Eight bosons on Haldane's sphere at 2l = 10 with gate-screened repulsion

N = 8 bosons share the 11 orbitals of one Landau level on a sphere, a finite shell with l = 5. That is one flux quantum above the value 2l = (3/2) N − 3 of Jain's ν = 2/3 state. With n_m the number of pairs of angular momentum 2l − m (m even), and Haldane's pseudopotentials V_m as coefficients,
H = 0.8689 n₀ + 0.2851 n₂ + 0.1993 n₄ + 0.1646 n₆ + 0.1483 n₈ + 0.1423 n₁₀.
These are the rounded values for 1/r − 1/√(r² + 100) (in units of e²/εℓ) in the n = 0 Landau level, with r the chord in magnetic lengths ℓ and radius √5. There is no neutralizing background. Bound the ground-state energy E.

Bounds are rounded outwards (lower ones down, upper ones up), and the certificate's constant down. Gaps come from the printed numbers.

The 6 numbers n_m ≥ 0 sum to 28. Spread evenly over the pair states they give 11.90, the mean energy of all 43,758 states. The occupations 20000400002 of the L_z orbitals give E ≤ 9.19. An unrestricted condensate (0.1 s) gives E ≤ 10.06. The best vector in 1,514 occupation states (70 ms) gives E ≤ 7.79. Gaps to the best upper bound are given as shares of the 4.11 gained below that mean.

Minimizing ⟨H⟩ over mean n_m, under conditions that every state obeys, bounds E from below. The rank-k density multipole has the square G_k = 8 + 2 Σ R_k(m) n_m ≥ 0, where the 6j symbol in R_k(m) = 11(−1)^m{5 5 10−m; 5 5 k} makes it a polynomial in x = (10 − m)(11 − m)/60 − 1: R₁ = x, R₂ = (60 x² + x − 20)/39.
With G₁ alone, the minimum 6.33 has n₂ = 8.8 and n₄ = 19.2, where R₁ ≈ 0.200, −0.300 and G₁ = 0. Dually, with rounded multipliers, every V_m ≥ 0.2507 + 0.1716 R₁, and Σ R_k n_m ≥ −4, so E ≥ 28·0.2507 − 4·0.1716 ≥ 6.33.
With G₁ and G₂ alone, the minimum 6.69 has n₂ = 50/3, n₄ = 40/7 and n₁₀ = 118/21, where R₂ ≈ −0.446, −0.382, 1.000 and G₁ = G₂ = 0. Dually, again with rounded multipliers, every V_m ≥ 0.2712 + 0.1779 R₁ + 0.0488 R₂, so E ≥ 28·0.2712 − 4·0.2267 ≥ 6.68.
With G₁, …, G₃ alone, the minimum 6.98 has n₀ ≈ 0.607, n₂ ≈ 16.53, n₆ = 768/91 and n₈ ≈ 2.43, where R₃ ≈ 0.330, −0.338, 0.295, −0.451 and G₁ = G₂ = G₃ = 0.
Each row gives the bound, and the multipole that its minimum violates most, both from unrounded n_m.
conditions | E ≥ | gap | worst multipole | time
G_k, k ≤ 1 | 6.33 | 36% | G₂ = −15 | <1 ms
G_k, k ≤ 2 | 6.69 | 27% | G₃ = −10 | <1 ms
G_k, k ≤ 3 | 6.98 | 20% | all ≥ 0 | <1 ms
Onsager's choice, subtracting the potential's own multipole expansion, gives 6.33 (gap 36%).

A rounded certificate for the full linear program subtracts
0.196 G₁ + 0.132 G₂ + 0.048 G₃
from H, leaving the constant −3.0080 and pair energies ≥ 0.3569. So E ≥ 28·0.3569 − 3.0080 ≥ 6.98. The best trial state's excess of 0.81 over that sits, by unrounded values, in G₂ (36%), G₃ (32%), G₁ (16%) and n₄ (15%), with the other 1% in smaller terms.

In all, 6.98 ≤ E ≤ 7.79.

The mean n_m at each optimum, and the structure factor from all the unrounded n_m (uncertified):
m | x | spread evenly | linear program | best trial
0 | 0.83 | 8.91 | 0.61 | 2.25
2 | 0.20 | 7.21 | 16.53 | 12.19
4 | −0.30 | 5.52 | 0 | 4.84
6 | −0.67 | 3.82 | 8.44 | 5.82
8 | −0.90 | 2.12 | 2.43 | 2.48
10 | −1.00 | 0.42 | 0 | 0.42
G_k/8 for k = 1, …, 10, linear program: 0, 0, 0, 0.79, 3.38, 2.53, 1.12, 1.25, 2.08, 1.68.
Best trial: 0.08, 0.27, 0.66, 1.28, 2.22, 2.05, 1.56, 1.62, 1.82, 1.71.

Adding ⟨H⟩ ≤ 7.79 and extremizing each quantity proves that every ground state has 0.60 ≤ ⟨n₀⟩ ≤ 2.61, 7.78 ≤ ⟨n₂⟩ ≤ 16.97, ⟨G₅⟩ ≤ 27.07 and G₁ ≤ 4.09. As L(L + 1) = 30 G₁, its angular momentum is L ≤ 10, out of a possible 40.